Bounding an observable with 2-RDM conditions: 6 electrons in 6 orbitals of the molecule NC(=S)CCl

The molecule C₂H₄ClNS (SMILES NC(=S)CCl, with its heavy atoms numbered from the left). Bond lengths in Å: N–C2 1.33; C2–S 1.64. We keep 6 electrons in 6 localized RHF/6-31G orbitals, and freeze the other 50. Filled in the mean field: 1 = σ(N–C2), 2 = σ(C2–S), 3 = π(C2–S). Empty: 4 = π*(N–C2–S), 5 = σ*(C2–S), 6 = σ*(N–C2).

H = Σ h_pq E_pq + ½ Σ (pq|rs)(E_pq E_rs − δ_qr E_ps), where E_pq = a_p†a_q + b_p†b_q, and a and b annihilate up and down electrons. Our bounds are for this finite model, defined by these rounded integrals, with h_pq = h_qp, (pq|rs) = (qp|rs) = (rs|pq) and all others zero. Repulsion integrals under 8 were replaced by their mean field. All energies are in millihartree.
h11 = −3206, h22 = −3137, h33 = −2161, h44 = −2253, h55 = −2038, h66 = −2000, h12 = −122, h15 = −39, h16 = 200, h25 = −238, h26 = 48, h34 = 238, h56 = 46
(11|11) = 796, (11|22) = 407, (11|33) = 283, (11|44) = 473, (11|55) = 368, (11|66) = 712, (22|22) = 668, (22|33) = 420, (22|44) = 456, (22|55) = 551, (22|66) = 439, (33|33) = 410, (33|44) = 347, (33|55) = 404, (33|66) = 296, (44|44) = 475, (44|55) = 416, (44|66) = 489, (55|55) = 511, (55|66) = 396, (66|66) = 695
(12|12) = 13, (14|14) = 22, (15|15) = 13, (16|16) = 167, (23|23) = 40, (24|24) = 28, (25|25) = 126, (26|26) = 23, (34|34) = 83, (35|35) = 21, (45|45) = 26, (46|46) = 35, (56|56) = 21
(11|15) = −10, (11|16) = 46, (11|25) = 107, (11|26) = −36, (11|34) = −106, (22|12) = 15, (22|15) = 18, (22|16) = −89, (22|25) = 73, (22|26) = 10, (22|34) = −46, (33|15) = 11, (33|16) = −41, (33|25) = −24, (33|34) = 37, (44|12) = 9, (44|16) = −56, (44|25) = 89, (44|34) = −80, (55|12) = 9, (55|15) = 13, (55|16) = −78, (55|25) = 36, (55|26) = 9, (55|34) = −12, (66|15) = −9, (66|16) = 20, (66|25) = 119, (66|26) = −24, (66|34) = −108
(12|15) = 11, (12|16) = −13, (12|25) = 9, (12|26) = −14, (12|56) = −13, (13|14) = −9, (13|46) = 11, (14|23) = −10, (14|24) = 12, (14|36) = 9, (14|45) = 10, (14|46) = −17, (15|26) = −11, (15|56) = −14, (16|25) = −41, (16|26) = −8, (16|34) = 23, (16|56) = −9, (23|24) = −19, (23|35) = −11, (23|45) = −27, (23|46) = 12, (24|35) = −13, (24|45) = 21, (24|46) = −15, (25|34) = −77, (25|56) = 10, (26|56) = 19, (36|46) = −14, (45|46) = −11

We want two-sided bounds on A = n4 + n5 + n6, the number of electrons excited into π*(N–C2–S), σ*(C2–S) and σ*(N–C2), in the lowest singlet. Which conditions matter for it? The variational 2-RDM (two-electron reduced density matrix) lower bound, or bootstrap, is a semidefinite program. Its unknowns are the one- and two-body moments (expectation values), and it minimizes ⟨H⟩ under conditions that the true state meets. The moments that it finds, the minimizer, need not be those of any state. They can be taken real, and averaged over spin rotations and the changes of orbitals' signs that leave H unchanged. We start with the sum rules ⟨N⟩ = 6, ⟨E_pq N⟩ = 6⟨E_pq⟩ and ⟨S²⟩ = 0, and with ⟨O†O⟩ ≥ 0 for every O that removes two electrons (the P condition), adds two (Q) or moves one (G). To bound A, we minimize ⟨A⟩ or ⟨−A⟩ instead, with the ceiling ⟨H⟩ ≤ −10846.87, which is just above the energy of the trial state. At each step we try further conditions, going on to larger ones, up to a limit, if none gains much. We shortlist them by their results, and from that list keep the cheapest that narrows the range at least nine tenths as much as the best. Tables also give the gain in the energy bound.

For orbital 1, say, α1 = a1†a1, β1 = b1†b1, α1′ = 1 − α1, n1 = E11, m1 = 2 − n1, S1 is its spin, and s1 and d1 project on single and double occupation. A configuration lists the number of electrons in each orbital. We compare with a trial state, here the lowest singlet eigenvector, at −10846.875. Its main configurations, with their weights rounded down, are 222000 96.0%, 220200 1.2%, 211110 1.0%, 221100 0.62%, 022002 0.43%, 202020 0.35%. Numbers are computed in floating point unless they are called proved. Proved bounds are rounded outwards. Unproved energies and gains can be off by 1 in their last digit, as we round them so that they add up. Working uses the printed numbers, an expectation value given without working uses the unrounded moments, and a 0 may be a small number rounded.

The trial state has ⟨A⟩ = 0.0742. Adding λA to H, made Hermitian, would change its energy by λ⟨A⟩ − ½χλ² to second order, with χ = 0.343 per hartree. So actual states with a small extra energy g can shift ⟨A⟩ by about √(2χg). P, Q and G bound the energy by −10851.148, which is g = 4.278 below the ceiling, and that suggests a range of ±0.0542. Diagonalizing H + λA for all λ shows that actual singlet states within that g shift it by −0.0423 and +0.0673 at most.

Step 1. The range is 0.0375 to 0.1539, a width of 0.1164. We always look at the end that is further from the trial state's value. Here that is the upper end, the minimizer of ⟨−A⟩. We show a few of the moments, rounded, in units of 10⁻⁴. We mostly pick ones that differ a lot from the trial state's, or that A or a test below depends on.
moment | meaning | trial state | minimizer
d6 | σ*(N–C2) doubly occupied | 46 | 72
m3 | holes in π(C2–S) | 440 | 1085
n4 | electrons in π*(N–C2–S) | 440 | 1078
n5 | electrons in σ*(C2–S) | 198 | 313
n6 | electrons in σ*(N–C2) | 104 | 149
m1m3 | holes in σ(N–C2) times holes in π(C2–S) | 10 | 121
E43 | an electron from π(C2–S) to π*(N–C2–S) | −976 | −1674
Against the trial state, the minimizer changes the terms of H that move no electrons by +38.83. Among the others, it saves most on moving a pair from π(C2–S) to π*(N–C2–S) (−10.44), then an electron from π(C2–S) to π*(N–C2–S) (−7.14), then two electrons from σ(C2–S) and π(C2–S) to π*(N–C2–S) and σ*(C2–S) (−5.98).
With K = n4 + n5 + n6 electrons excited, ⟨K(K − 1)⟩/⟨K⟩ would be 1 for double excitations alone. It is 0.96 in the trial state and 1.26 in the minimizer, whose excitations come in larger bunches.

In the first two steps we search separately for broken equations ⟨[H, E_pq]⟩ = 0, and may reserve a numbered test for one of them, even if other kinds of test promise more. To find the other numbered tests, we scan thousands of simple inequalities at the minimizer, and pick a few that it breaks, favouring short ones with a large estimated gain.

(1) An eigenstate's energy doesn't change to first order when π(C2–S) is rotated into π*(N–C2–S), so ⟨[H, E43]⟩ = 0. We write out the commutator's largest terms, with the moments as plain numbers, and add the others last.
⟨[H, E43]⟩ = ⟨453 E43 − 117 E43² + 113 E52E43 − 268 E52 + 58.5 m3n4 − 79 n4 + 113 E52E34 + …⟩ = 453(−0.1674) − 117(−0.3494) + 113(0.2247) − 268(−0.0672) + 58.5(0.1791) − 79(0.1078) + 113(−0.0514) + (−21.72) ≈ −17.12, which is impossible.

(2) X = β3′ + α6 − α1′ takes integer values, so X(X − 1) ≥ 0.
⟨½X(X − 1)⟩ = ⟨α1′ − α1′β3′ − α1′α6 + β3′α6⟩ = 75 − 32 − 73 + 11 = −19, which is impossible. The trial state gives 2.1.

(3) The spin of σ(C2–S) can couple to σ*(N–C2) only while that holds one electron, and S2·S6 is −¾ in a singlet and ¼ in a triplet. So S2·S6 ≤ ¼ s6.
⟨¼ s6 − S2·S6⟩ = ¼(4) − 13 = −12, which is impossible. The trial state gives 1.3.

Erdahl's T2 condition is ⟨O†O + OO†⟩ ≥ 0 for any sum O of products of a creator followed by two annihilators. The three-body terms cancel. T2′ extends T2 by letting each of its two squares add its own single annihilators, on any of the same orbitals, to O. Braces limit O to some orbitals. Three sets in braces give the orbitals for each of O's three factors. Doublet or quartet limits O to that spin. We can ask that a few orbitals have a positive reduced density matrix, with only the electron numbers and spins that the other orbitals can complete. Its higher moments are new unknowns, shared with any other condition on those orbitals. The Brillouin conditions are ⟨[H, E_pq]⟩ = 0, which holds in any eigenstate.
A condition's cost is its number of Lagrange multipliers: one for an equation or inequality, and r(r + 1)/2 for each spin block with r rows, which makes 2034 for P, Q and G.
To search for good orbitals for a type of condition, we estimate the gains of many choices for the end that we look at, solve with up to three of the most promising, and list the best for that end. Other candidates may just take the orbitals of a numbered test. In all we solve with 17 conditions, and list 9.
condition | cost | energy gain | least ⟨A⟩ | greatest ⟨A⟩ | width
(1) alone | 1 | 0.000 | 0.0380 | 0.1517 | 0.1137
density matrix of {2,6} | 15 | 0.092 | 0.0378 | 0.1527 | 0.1149
Brillouin conditions | 15 | 0.000 | 0.0384 | 0.1508 | 0.1124
(3) for every choice of orbitals | 30 | 0.147 | 0.0380 | 0.1523 | 0.1143
T2′ on {3}†{1}{6} | 37 | 0.190 | 0.0379 | 0.1507 | 0.1128
quartet T2 on {1,3,6} | 45 | 0.506 | 0.0386 | 0.1460 | 0.1074
(2) for every choice of orbitals | 60 | 0.196 | 0.0379 | 0.1507 | 0.1128
density matrix of {1,3,6} | 105 | 0.560 | 0.0388 | 0.1448 | 0.1060
T2 on {1,3}†{1,3}{4,6} | 172 | 0.537 | 0.0390 | 0.1470 | 0.1080
The Brillouin conditions close 0% of the energy gap, and 3% of the range. We keep the density matrix of {1,3,6}.

Step 2. We look at the upper end, the minimizer of ⟨−A⟩. The unit is now 10⁻⁵.
moment | meaning | trial state | minimizer
d5 | σ*(C2–S) doubly occupied | 413 | 678
n4 | electrons in π*(N–C2–S) | 4403 | 10039
n5 | electrons in σ*(C2–S) | 1982 | 3041
n6 | electrons in σ*(N–C2) | 1040 | 1402
m1n4 | holes in σ(N–C2) times electrons in π*(N–C2–S) | 149 | 1117
⟨K(K − 1)⟩/⟨K⟩ is 1.25, against 0.96 in the trial state.

(4) X = α4 + α6 − α1′ takes integer values, so X(X − 1) ≥ 0.
⟨½X(X − 1)⟩ = ⟨α1′ − α1′α4 − α1′α6 + α4α6⟩ = 714 − 287 − 677 + 214 = −36, which is impossible. The trial state gives 8.5.

(5) W = 3 S2·S5 − 5 S3·S5 vanishes unless σ*(C2–S) has an unpaired electron. If only orbital 2 has one too, W ≥ −9/4, and if only 3 has, W ≥ −5/4. If both have, W is −½ in the quartet and −3 or 4 in the doublets. So W ≥ −3 s5.
⟨3 s5 + 3 S2·S5 − 5 S3·S5⟩ = 3(1685) + 3(−1175) − 5(461) = −775, which is impossible. The trial state gives 165.

T1 is like T2, but for products of three annihilators.
We solve with 14 conditions, and list 8.
condition | cost | energy gain | least ⟨A⟩ | greatest ⟨A⟩ | width
(4) alone | 1 | 0.054 | 0.0390 | 0.1445 | 0.1055
(5) alone | 1 | 0.051 | 0.0388 | 0.1441 | 0.1053
Brillouin conditions | 15 | 0.007 | 0.0398 | 0.1424 | 0.1026
(4) for every choice of orbitals | 20 | 0.060 | 0.0391 | 0.1445 | 0.1054
T1 on {1,2,6} | 37 | 0.202 | 0.0396 | 0.1428 | 0.1032
T2′ on {2,6} | 81 | 0.047 | 0.0390 | 0.1445 | 0.1055
T2 on {1,2,5,6}†{1}{1,2,6} | 246 | 0.685 | 0.0420 | 0.1393 | 0.0973
density matrices of {1,2,5}, {1,2,6} and {2,3,4} | 315 | 1.075 | 0.0436 | 0.1326 | 0.0890
We keep the density matrices of {1,2,5}, {1,2,6} and {2,3,4}.

Step 3. We look at the upper end, the minimizer of ⟨−A⟩. The unit is now 10⁻⁴.
moment | meaning | trial state | minimizer
d5 | σ*(C2–S) doubly occupied | 41 | 65
n4 | electrons in π*(N–C2–S) | 440 | 903
n5 | electrons in σ*(C2–S) | 198 | 284
n6 | electrons in σ*(N–C2) | 104 | 139
m1n6 | holes in σ(N–C2) times electrons in σ*(N–C2) | 192 | 255
⟨K(K − 1)⟩/⟨K⟩ is 1.12, against 0.96 in the trial state.

(6) This tests the amplitude for moving two electrons from σ(N–C2) and σ*(C2–S) to σ(C2–S) and σ*(N–C2) with the T2 operators u = b5†a1b6, v = a5†a1a6 and w = b2†a1b1, writing (u,v) for ⟨u†v + vu†⟩.
(u,u) = ⟨α1β5′β6 + α1′β5β6′⟩ = ⟨β6 + α1′β5 − α1′β6 − β5β6⟩ = 69 + 12 − 63 − 19 = −1, which is already impossible
(v,v) = ⟨α1α5′α6 + α1′α5α6′⟩ = ⟨α6 + α1′α5 − α1′α6 − α5α6⟩ = 69 + 11 − 65 − 19 = −4, which is already impossible
(w,w) = ⟨α1β1β2′ + α1′β1′β2⟩ = ⟨β2′ + α1′β1′ − α1′β2′ − β1′β2′⟩ = 142 + 62 − 13 − 10 = 181
(u,v) = ⟨a5†b6†b5a6⟩ = −3
(u,w) = ⟨b2†b6†b5b1⟩ = 40
(v,w) = ⟨a6†b2†b1a5⟩ = 24
For O = 3u + 2v − w, (O,O) = 9(−1) + 4(−4) + 181 + 12(−3) − 6(40) − 4(24) = −216, which is impossible. The trial state gives 47.

(7) W = 2 S2·S5 + S4·S5 vanishes unless σ*(C2–S) has an unpaired electron. If only orbital 2 has one too, W ≥ −3/2, and if only 4 has, W ≥ −¾. If both have, W is ¾ in the quartet and −¾ ± ½√3 in the doublets. So, rounding down, W ≥ −(13/8) s5.
⟨(13/8) s5 + 2 S2·S5 + S4·S5⟩ = (13/8)(154) + 2(−110) + (−48) = −17.75, which is impossible. The trial state gives 7.

We solve with 22 conditions, and list 10. From a long list like this one we also drop some at random, but never the best of all for that end.
condition | cost | energy gain | least ⟨A⟩ | greatest ⟨A⟩ | width
(7) alone | 1 | 0.051 | 0.0438 | 0.1319 | 0.0881
(6) with any coefficients | 6 | 0.287 | 0.0451 | 0.1296 | 0.0845
Brillouin conditions | 15 | 0.007 | 0.0447 | 0.1308 | 0.0861
density matrix of {2,3,5} | 105 | 0.321 | 0.0451 | 0.1286 | 0.0835
(7) for every choice of orbitals | 120 | 0.051 | 0.0438 | 0.1319 | 0.0881
quartet T1 | 210 | 0.331 | 0.0450 | 0.1278 | 0.0828
T1 on {1,6}{3,4}{1,2,5,6} | 355 | 0.829 | 0.0479 | 0.1211 | 0.0732
T1 on {1,2,3,4,5} | 875 | 0.869 | 0.0479 | 0.1201 | 0.0722
T1 on {3,4}{1,2,3,5,6}{1,2,3,5,6} | 1171 | 1.430 | 0.0515 | 0.1109 | 0.0594
T2 on {1,4,5,6}†{2,5}{2,3,4} | 1200 | 0.594 | 0.0466 | 0.1251 | 0.0785
We keep T1 on {3,4}{1,2,3,5,6}{1,2,3,5,6}.

Step 4. We look at the upper end, the minimizer of ⟨−A⟩.
moment | meaning | trial state | minimizer
d6 | σ*(N–C2) doubly occupied | 46 | 55
n4 | electrons in π*(N–C2–S) | 440 | 731
n5 | electrons in σ*(C2–S) | 198 | 255
n6 | electrons in σ*(N–C2) | 104 | 123
E43² | a pair from π(C2–S) to π*(N–C2–S) | −2235 | −2884

(8) This tests the amplitude for moving two electrons from σ(N–C2) and σ*(C2–S) to σ(C2–S) and σ*(N–C2) with the T2 operators u = b6†a1a6, v = b5†a2a6 and w = b4†a3a6.
(u,u) = ⟨α1α6β6′ + α1′α6′β6⟩ = ⟨α6 − α1′α6 + α1′β6 − α6β6⟩ = 62 − 58 + 55 − 55 = 4
(v,v) = ⟨α2β5′α6 + α2′β5α6′⟩ = ⟨α6 + α2′β5 − α2′α6 − β5α6⟩ = 62 + 51 − 7 − 11 = 95
(w,w) = ⟨α3β4′α6 + α3′β4α6′⟩ = ⟨α6 + α3′β4 − α3′α6 − β4α6⟩ = 62 + 231 − 13 − 13 = 267
(u,v) = ⟨−a2†b6†b5a1⟩ = −21
(u,w) = ⟨−a3†b6†b4a1⟩ = 31
(v,w) = ⟨−a3†b5†b4a2⟩ = −48
For O = 12u + 2v − w, (O,O) = 144(4) + 4(95) + 267 + 48(−21) − 24(31) − 4(−48) = −337, which is impossible. The trial state gives 139.

We solve with 21 conditions, and list 10.
condition | cost | energy gain | least ⟨A⟩ | greatest ⟨A⟩ | width
(8) with any coefficients | 6 | 0.102 | 0.0523 | 0.1093 | 0.0570
Brillouin conditions | 15 | 0.002 | 0.0523 | 0.1095 | 0.0572
T2 on {4,5,6}†{6}{1,2,3} | 216 | 0.102 | 0.0523 | 0.1093 | 0.0570
quartet T2 on {1,2,5,6} | 300 | 0.099 | 0.0525 | 0.1095 | 0.0570
density matrices of {1,2,3}, {1,2,4}, {1,3,4} and {2,4,5} | 420 | 0.047 | 0.0519 | 0.1101 | 0.0582
T1 on {5,6}{1,2,3,5}{1,2,3,6} | 573 | 0.127 | 0.0526 | 0.1085 | 0.0559
T1 on {1,2,3}{3,5,6}{1,2,4,5,6} | 1602 | 0.384 | 0.0549 | 0.1038 | 0.0489
all of T1 | 2695 | 0.585 | 0.0571 | 0.0995 | 0.0424
T2′ on {1,2,5,6} | 2928 | 0.255 | 0.0536 | 0.1061 | 0.0525
quartet T2 | 4095 | 0.570 | 0.0572 | 0.1002 | 0.0430
We keep all of T1.

For comparison, we add whole conditions to P, Q and G in place of ours.
condition | cost | energy gap | width | width with the Brillouin conditions too
all of T1 | 2695 | 0.627 | 0.0426 | 0.0410
all of T2′ | 30201 | 0.091 | 0.0163 | 0.0157

For the conditions that we kept, the Lagrange multipliers write A and −A as constants plus terms with nonnegative expectation values (sum-of-squares certificates, too long to print). Rounding them and the trial state, checking in exact arithmetic and rounding the result outwards proves 0.0570 ≤ ⟨A⟩ ≤ 0.0996.